Three qubits on a chain with antisymmetric exchange, and one mode with tilted coupling

With Pauli matrices X, Y, Z and an untruncated oscillator a, in units of a's quantum,
H = 0.5(Z₁ + Z₂ + Z₃) − 0.5(X₁Z₂ − Z₁X₂ + X₂Z₃ − Z₂X₃) + a†a + (0.8X₂ + 0.4Z₂)(a + a†).
Bound the ground energy E from below, by sums of squares and by constraints on the ground state's moments.

Bounds are rounded outwards (lower ones down, upper ones up). Gaps and percentages come from the printed numbers, unless stated otherwise.

H is real. A Ritz state with up to 10 quanta gives E ≤ −2.49476045, which is S ≈ 0.463 below the uncoupled level at −2.032. Dropping the square A†A with A = 0.8X₂ + 0.4Z₂ + a leaves −0.8 + 0.5(Z₁ + Z₂ + Z₃) − 0.5(X₁Z₂ − Z₁X₂ + X₂Z₃ − Z₂X₃), so E ≥ −2.8321, a gap of 0.73 S.

Any other squares A†A may be dropped too, if what remains acts on the qubits alone. Letting A combine a, a† and qubit operators of the same symmetry gives −2.5274, closing 90% of that gap. Further terms in A, the best pair first, with the runners-up in brackets:
X₂a and X₂a†: −2.4990, 99% closed (in their place, the pair with X₁X₂a would reach about −2.5031 and that with X₂Z₃a −2.5042).
iX₁Y₂Z₃a and iX₁Y₂Z₃a†: −2.4964, 99.5% closed (in their place, the pair with X₁Z₂Z₃a would reach about −2.4964 and that with iX₁Y₂a −2.4966).

Pruned and rounded, such a certificate is H = R + Σ Qᵢⱼvᵢ†vⱼ, with Q positive semidefinite and given by its lower triangle:
v = (1, X₂, iY₂, Z₂, iY₁Z₂, iY₂X₃, a, a†, X₂a, X₂a†),
Q = [0.155; 0.056, 0.617; −0.095, −0.185, 0.103; 0.074, 0.282, −0.115, 0.152; 0.023, 0.105, −0.035, 0.049, 0.025; −0.042, −0.188, 0.063, −0.087, −0.04, 0.073; −0.001, 0.405, −0.129, 0.203, 0.043, −0.077, 0.442; 0.047, 0.19, −0.064, 0.087, 0.043, −0.077, 0.063, 0.085; 0.185, −0.193, −0.068, −0.002, −0.031, 0.055, −0.059, −0.059, 0.427; 0.02, 0.147, −0.042, 0.063, 0.031, −0.055, 0.059, 0.059, −0.063, 0.046].
Expanding reproduces H's terms with oscillators, for example:
X₂a: 0.185 + 0.02 + 0.405 + 0.19 = 0.8
Z₂a: 0.068 + 0.042 + 0.203 + 0.087 = 0.4
a†a: 0.442 + 0.085 + 0.427 + 0.046 = 1
a: −0.001 + 0.047 − 0.193 + 0.147 = 0
iY₂a: 0.129 − 0.064 − 0.002 − 0.063 = 0
Y₁Y₂a: −0.031 + 0.031 = 0
iY₁Z₂a: −0.043 + 0.043 = 0
iY₂X₃a: 0.077 − 0.077 = 0
Z₂X₃a: −0.055 + 0.055 = 0
a²: 0.063 − 0.063 = 0
What remains is R = −1.256 + 0.5(Z₁ + Z₃) − 0.018Z₂ − 0.126X₃ − 0.5(X₁Z₂ − Z₁X₂ + X₂Z₃) − 0.21Y₁Y₂ + 0.174X₂X₃ + 0.124Z₂X₃, whose lowest eigenvalue gives E ≥ −2.576. This short version closes 76% of the first gap.

Allowing every A that is linear in the oscillator is the same as minimizing ⟨H⟩ over moments of degree 2 with all ⟨A†A⟩ ≥ 0, and gives −2.49549. An eigenstate also has ⟨[H, O]⟩ = 0, which that optimum violates. Of the most violated cases, these four gain most, with shares from unrounded bounds:
[H, X₁Z₂X₃a] = −0.4X₁X₃ − 0.8iX₁Y₂X₃ − X₁Z₂X₃a + i(X₁Z₂Y₃a + Y₁Z₂X₃a) − 1.6i(X₁Y₂X₃a² + X₁Y₂X₃a†a) has the mean −0.034. Imposed alone, it closes 33% of what is left.
[H, Z₂X₃a] = −0.4X₃ − 0.8iY₂X₃ − Z₂X₃a + iZ₂Y₃a − iZ₁Y₂X₃a − 1.6i(Y₂X₃a² + Y₂X₃a†a) has the mean 0.031. Imposed alone, it closes 30% of what is left.
[H, X₁Z₂a] = −0.4X₁ − 0.8iX₁Y₂ − X₁Z₂a + iY₁Z₂a + iX₁Y₂Z₃a − 1.6i(X₁Y₂a² + X₁Y₂a†a) has the mean −0.031. Imposed alone, it closes 28% of what is left.
[H, X₁X₃a²] = −1.6X₁X₂X₃a − 0.8X₁Z₂X₃a − 2X₁X₃a² + i(X₁Y₃a² + Y₁X₃a²) − i(X₁X₂Y₃a² − Y₁X₂X₃a²) has the mean 0.053. Imposed alone, it closes 27% of what is left.
A ground state has ⟨O†[H, O]⟩ ≥ 0 as well, since O cannot lower its energy. One case limits the fourth moment:
O = a²: ⟨1.6X₂a†²a + 0.8Z₂a†²a + 2a†²a²⟩ ≤ 0.

In the table O runs over the products whose commutator fits the degree, and ⟨Oᵢ†[H, Oⱼ]⟩ is a positive matrix. A row keeps the bound from a subset of its constraints if that came out higher.
constraints | moments | lower bound | gap/S | time
degree 2: squares | 199 | −2.49549 | 0.0016 | 40 ms
and [H, O] | 199 | −2.49476115 | 1.5e-6 | 80 ms
and O†[H, O] | 199 | −2.49476115* | 1.5e-6 | 0.8 s
degree 4: squares alone | 491 | −2.49549 | 0.0016 | 0.7 s
and O†[H, O] for O = a² | 491 | −2.494823 | 1.4e-4 | 0.4 s
and [H, O] | 491 | −2.49476049 | 8.6e-8 | 0.6 s
and O†[H, O] | 491 | −2.49476049* | 8.6e-8 | 10 s
*Proved, but the solver was too inaccurate to tell whether these constraints give more.
Squares of degree 4 alone gain nothing, as their quartic terms cannot cancel. The solver's residuals are bounded with the ground state's ‖aᵏψ‖ ≤ 1.2ᵏ, which follows from taking those powers for O. Maximizing ⟨H⟩ under the last row's constraints gives E ≤ −2.494730 with no trial state.

With ⟨H⟩ held below the Ritz bound, the sixth row encloses these moments of the equal mixture of ground states:
moment | first row's optimum (uncertified) | proved
⟨Z₁⟩ | −0.390 | [−0.3866, −0.3865]
⟨Z₂⟩ | −0.768 | [−0.7707, −0.7706]
⟨Z₃⟩ | −0.803 | [−0.8048, −0.8047]
⟨X₁Z₂⟩ | 0.695 | [0.6972, 0.6973]
⟨Z₁X₂⟩ | 0.029 | [0.0333, 0.0334]
⟨X₂Z₃⟩ | 0.541 | [0.5441, 0.5442]
⟨Z₂X₃⟩ | −0.517 | [−0.5185, −0.5184]
⟨X₂a⟩ | −0.486 | [−0.4834, −0.4833]
⟨Z₂a⟩ | −0.505 | [−0.5068, −0.5066]